Inner projections for two anyons with statistics parameter 1/5 in a trap, with van der Waals repulsion

Two anyons in a plane gain the phase exp(iπα), α = 1/5, on exchange, and their wavefunction vanishes at contact. They have H = ½(p₁² + p₂² + r₁² + r₂²) + V in oscillator units, with V = 20/r⁶ at distance r. E is the second level with relative angular momentum α and an unexcited centre of mass.

Bounds are rounded outwards (lower ones down, upper ones up). Gaps come from the printed numbers.

Write the state as f(r) times the free r^(1/5) exp(−r²/4). On f, H = 11/5 + K + V, and means ⟨…⟩ have the weight r^(7/5) exp(−r²/2). Here Krᵏ = k rᵏ − k(k + 2/5) rᵏ⁻², so Kr = −(7/5)/r + r, Kr² = −24/5 + 2r², Kr³ = −(51/5)r + 3r³ and Kr⁴ = −(88/5)r² + 4r⁴. Its levels are 0, 2, 4, 6, … ⟨Krᵏ⟩ = 0 and ⟨r⟩ = μ = √2 Γ(17/10)/Γ(6/5) ≈ 1.399535 give ⟨r⁻¹⟩ = (5/7)μ, ⟨r²⟩ = 12/5, ⟨r³⟩ = (17/5)μ, ⟨r⁴⟩ = 264/25, ⟨r⁵⟩ = (459/25)μ, ⟨r⁶⟩ = 8448/125, ⟨r⁷⟩ = (16983/125)μ, ⟨r⁸⟩ = 354816/625, ⟨r⁹⟩ = (798201/625)μ, ⟨r¹⁰⟩ = 18450432/3125, ⟨r¹¹⟩ = (45497457/3125)μ, ⟨r¹²⟩ = 1143926784/15625, ⟨r¹³⟩ = (3048329619/15625)μ and ⟨r¹⁴⟩ = 82362728448/78125.

Schwarz's inequality gives V ≥ |g⟩⟨g|/⟨g²/V⟩ for any g. Choosing g = (K − ε)f makes this weaker repulsion solvable: it lifts as many of K's levels above ε as the quadratic form G = ⟨fg⟩ + ⟨g²/V⟩ has negative directions. Try f = 1 − (5/12)r², with Kf = 2 − (5/6)r² and 1/V = r⁶/20:
⟨f²⟩ = ⟨1 − (5/6)r² + (25/144)r⁴⟩ = 1 − 2 + 11/6 = 5/6
⟨r⁶f²⟩ = ⟨r⁶ − (5/6)r⁸ + (25/144)r¹⁰⟩ = 8448/125 − 59136/125 + 128128/125 = 15488/25.
So G = (3872/125)(ε − 2)² − (5/6)(ε − 2), negative from 2.000 to 2.027. Hence E − 11/5 ≥ 2.026.

At ε = 3.817, one of two levels must be lifted:
f = 1 − 5.973r + 7.245r² − 1.373r³ − 0.2219r⁴
g = 8.3622/r − 38.593 + 30.830541r − 9.258725r² + 1.121741r³ − 0.0406077r⁴
⟨fg⟩ ≈ −4.68023
⟨g²/V⟩ ≈ 4.67968.
G ≈ −0.00055 < 0, so E − 11/5 ≥ 3.817. Bazley's projection on 2, 3, 4, 8 and 16 of K's eigenfunctions gives 2.129, 2.909, 3.671, 3.745 and 3.846.

Building f from the first n of 1, r, r², …, with Rayleigh–Ritz in r², r³, r⁴, …, encloses E − 11/5. Gaps are relative to V's shift of this level, about 1.88.
n | lower | upper | gap | time
3 | 2.42 | 4.31 | 101% | 10 ms
4 | 3.67 | 4.11 | 23% | 20 ms
6 | 3.817 | 3.912 | 5.1% | 20 ms
8 | 3.846 | 3.904 | 3.1% | 30 ms
12 | 3.869 | 3.880 | 0.59% | 70 ms
16 | 3.8743 | 3.8758 | 0.080% | 0.11 s
24 | 3.87503 | 3.87521 | 0.0096% | 0.25 s
So 6.07503 ≤ E ≤ 6.07521.